The ¹H terms of g⁴ with a reversed quadrupole force: a test of Hund's first rule by pair counting

Four electrons occupy the 18 states of one l = 4 shell, without spin–orbit coupling. With n_λ the number of pairs of orbital angular momentum λ,
H = 79 n₀ − 100 n₁ − 46 n₂ − 53 n₃ + 23 n₄ + 31 n₅ + 72 n₆ − 2 n₇ − 38 n₈,
scaled and rounded from Coulomb repulsion on a sphere's surface, with the monopole part dropped and the quadrupole part reversed. Bound E, the lowest of the three ¹H terms, and compare it with the term that Hund's rules pick.

Bounds are rounded outwards (lower ones down, upper ones up), and the distance to Hund's term down. Gaps and percentages come from the printed numbers.

Hund's term ⁵N occurs once and contains the determinant with m = 4, 3, 2, 1 up. That has n₃ = 50/99, n₅ ≈ 1.68 and n₇ ≈ 3.81, so, from the unrounded numbers, E(⁵N) ≈ 17.81.

Minimizing ⟨H⟩ over mean n_λ ≥ 0, under conditions that every state obeys, bounds E from below. Of the 6 pairs, spin 0 makes Y = n₁ + n₃ + n₅ + n₇ = S(S + 1)/2 + 3·4·2/8 = 3 triplets. L = 5 fixes X = 2 n₁ + 6 n₂ + 12 n₃ + 20 n₄ + 30 n₅ + 42 n₆ + 56 n₇ + 72 n₈ at 30 + 4·2·20 = 190. So E ≥ −417.9, at n₁ = 3, n₂ = 16/33 and n₈ = 83/33. The squares of the charge and spin multipoles of rank k ≤ 8 can't be negative: G_k = 4 + 2 Σ R_k n_λ ≥ 0 and G′_k = 12 + 2 (Σ_(λ odd) − 3 Σ_(λ even)) R_k n_λ ≥ 0, with the 6j symbol R_k = 9(−1)^λ{4 4 λ; 4 4 k}. With v particles unpaired (the seniority), the quasi-spin Casimir gives n₀ = (4 − v)(16 − v)/36. Only v = 4 occurs here, so n₀ = 0.

Each step imposes the violated condition that raises the bound most. Bounds come from the unrounded minima.
1. G′₁ = 12 + (60 n₀ − 19 n₁ + 51 n₂ − 14 n₃ + 30 n₄ − 5 n₅ − 3 n₆ + 8 n₇ − 48 n₈)/10 is −3.3 there. Imposing G′₁ ≥ 0 gives E ≥ −390.0, at n₁ = 97/36, n₂ ≈ 0.735, n₇ = 11/36 and n₈ ≈ 2.27. In its place, G₈ (which was −0.31) would give −406.7.
Now all 16 hold. The linear program's multipliers give a certificate, in which no term after the first is negative in this sector. Using Σ n_λ = 6,
H = −77207/198 + (1383/11) n₀ + (779/27) n₃ + (2221/33) n₄ + (2165/27) n₅ + (1250/11) n₆ + (2515/297) G′₁ + (3220/297) (Y − 3) + (551/396) (X − 190) ≥ −77207/198.

The best ¹H vector in 64 determinants, with n_λ ≈ 0, 1.14, 0.37, 0.34, 0.71, 1.18, 0.84, 0.33, 1.08, gives E ≤ −77.7. Its excess of 312.3 over −390.0 comes from the certificate's terms (multiplier times value in the unrounded state), led by (1250/11)·0.838 for n₆ (30%), (2165/27)·1.18 for n₅ (30%), (2515/297)·7.60 for G′₁ (21%), (2221/33)·0.714 for n₄ (15%) and (779/27)·0.343 for n₃ (3%). The other 1% is rounding. The linear program (3 ms) leaves a gap of 327% of 95.5, that vector's distance to ⁵N. For O cubic in the fermion operators, O†O + OO† ≥ 0 has no three-body part. These T1 and T2 conditions (0.1 s) raise the bound to −351.6 (gap 287%).
So −369.5 ≤ E − E(⁵N) ≤ −95.5, with the lower bound from the run with T1 and T2, whose own certificate isn't printed. The trial state proves that ⁵N isn't the ground term.

Lower and upper bounds on the lowest term of each of these types, measured from ⁵N:
term | how many | linear program | + T1, T2 | at most
¹S | 3 | −439.5 | −404.5 | −383.9
¹D | 5 | −438.7 | −397.9 | −356.0
¹F | 2 | −432.9 | −388.5 | −125.1
¹G | 6 | −421.8 | −382.5 | −311.9
¹H | 3 | −407.9 | −369.5 | −95.5
¹I | 6 | −391.2 | −358.2 | −226.4
¹K | 3 | −371.7 | −341.6 | −240.1
¹L | 5 | −349.4 | −323.9 | −135.1
¹M | 2 | −324.4 | −296.7 | −102.5